A particle in a polyomino of 14 squares with three partitions

A B C D E
F G H I ·
J K L M N

A to N are unit squares. Walls of zero thickness stand between C and D, between F and G and between H and I. Bound the lowest eigenvalue λ of the continuum −∇² in the lettered region, with ψ = 0 on its walls. Then bound the probabilities of some well-occupied squares.

Bounds, including those on probabilities, are rounded outwards (lower ones down, upper ones up). Gaps and the probabilities' ranges come from the printed bounds.

Enlarging the region lowers λ, so the enclosing 5×3 box gives λ ≥ π²(1/25 + 1/9) ≥ 1.491. Rounding it into a disc of the same area 14 also lowers it (Faber–Krahn), so λ ≥ 2.4048²π/14 ≥ 1.297. Along a wall-to-wall chord of length ℓ, the kinetic energy is at least π²/ℓ² per unit probability. Summed over the axis-parallel chords through a point, 1/ℓ² is 1/25 + 1/9 = 34/225 in J, K, L and M; 1/9 + 1/9 = 2/9 in A, B and C; 1/9 + 1/4 = 13/36 in D, G and H; 1/25 + 1 = 26/25 in N; 1/9 + 1 = 10/9 in F and I; 1/4 + 1 = 5/4 in E. So λ ≥ 34π²/225 ≥ 1.491.

The inscribed 2×3 rectangle BCGHKL gives λ ≤ 13π²/36 ≤ 3.565. A better trial state mixes the normalized ground states of three rectangles, each extended by zero: u₁ on BCGHKL (2×3, level 3.565), u₂ on JKLMN (5×1, level 10.27) and u₃ on ABC (3×1, level 10.97). Where they overlap, (∫uᵢuⱼ, ∫∇uᵢ·∇uⱼ) is (0.264, 0.394) for u₁u₂; (0.290, 0.637) for u₁u₃. These are rounded to the safe side, and ψ = 20u₁ + 2u₂ + u₃ has ∫ψ² ≥ 437.72 and ∫|∇ψ|² ≤ 1535.05, so λ ≤ 3.507.

Hersch's method gives each shared edge its own number p, and adds p∫ψ² over that edge to the energy on one side and −p∫ψ² on the other, which changes nothing in total. Each square then separates into intervals with these Robin coefficients at their ends (∞ at walls), and λ is at least the lowest square's level. The table gives each interval's two coefficients and its ground state, with rounded constants and coordinates measured within the square, and adds up the exact levels, each rounded down.

square | x ends: ground state | y ends: ground state | level ≥
A | (∞, −1.6): sinh(1.43x) | (2.2, ∞): sin(2.33(1−y)) | −2.04 + 5.41 = 3.37
B | (1.6, 0.1): cos(1.07x − 0.98) | (−0.2, ∞): sin(1.43(1−y)) | 1.15 + 2.05 = 3.20
C | (−0.1, ∞): sin(1.50(1−x)) | (−0.7, ∞): sin(0.921(1−y)) | 2.26 + 0.84 = 3.10
D | (∞, 2.6): sin(2.40x) | (−1.7, ∞): sinh(1.55(1−y)) | 5.74 − 2.42 = 3.32
E | (−2.6, ∞): sinh(2.57(1−x)) | (∞, ∞): sin(πy) | −6.61 + 9.86 = 3.25
F | (∞, ∞): sin(πx) | (−2.3, −2.2): cosh(2.61(1−y) − 1.2) | 9.86 − 6.82 = 3.04
G | (∞, 0.1): sin(1.63x) | (0.2, 0.2): cos(0.622y − 0.31) | 2.66 + 0.38 = 3.04
H | (−0.1, ∞): sin(1.50(1−x)) | (0.2, 0.7): cos(0.889y − 0.22) | 2.26 + 0.78 = 3.04
I | (∞, ∞): sin(πx) | (−2.6, 1.7): cosh(2.61(1−y) + 0.78) | 9.86 − 6.80 = 3.06
J | (∞, −1.7): sinh(1.55x) | (∞, 2.3): sin(2.35y) | −2.42 + 5.50 = 3.08
K | (1.7, 0): cos(1.03(1−x)) | (∞, −0.2): sin(1.43y) | 1.05 + 2.05 = 3.10
L | (0, 1.6): cos(1.01x) | (∞, −0.2): sin(1.43y) | 1.01 + 2.05 = 3.06
M | (−1.6, 2.6): sinh(1.57(1−x) + 0.70) | (∞, 2.6): sin(2.40y) | −2.46 + 5.74 = 3.28
N | (−2.6, ∞): sinh(2.57(1−x)) | (∞, ∞): sin(πy) | −6.61 + 9.86 = 3.25

Hence λ ≥ 3.04, set by F, G and H. Subdividing tightens this. Each row below uses the optimal p on its grid for the lower bound, and Rayleigh–Ritz with piecewise biquadratic functions for the upper one. Graded parts grow as 1:3:5:… from both ends.

parts per side | numbers p | functions | lower | upper | gap/upper | time
1 | 16 | 32 | 3.08 | 3.38 | 8.9% | 6 ms
2 equal | 88 | 176 | 3.16 | 3.33 | 5.1% | 10 ms
4 equal | 400 | 800 | 3.222 | 3.309 | 2.6% | 40 ms
8 equal | 1696 | 3392 | 3.255 | 3.300 | 1.4% | 0.1 s
8 graded | 1696 | 3392 | 3.274 | 3.294 | 0.61% | 0.1 s
16 graded | 6976 | 13952 | 3.2859 | 3.2918 | 0.18% | 0.6 s

The certificate's 3.04 closes 86% of the gap between the chords' 1.491 and the upper bound 3.2918.

Add a potential ±v where the ground state has probability P. As a trial state it gives λ(±v) ≤ λ ± vP, so with λ ≤ 3.2918, Hersch's lower bounds on λ(+v) and λ(−v) confine P.

place | v | λ(+v) ≥ | λ(−v) ≥ | proved range of P | best trial state
G | 1 | 3.5515 | 2.9801 | 25.9% to 31.2% | 28.6%
H | 1 | 3.5389 | 2.9920 | 24.7% to 30.0% | 27.4%
K | 1 | 3.3887 | 3.1471 | 9.6% to 14.5% | 11.9%
L | 1 | 3.3881 | 3.1474 | 9.6% to 14.5% | 11.8%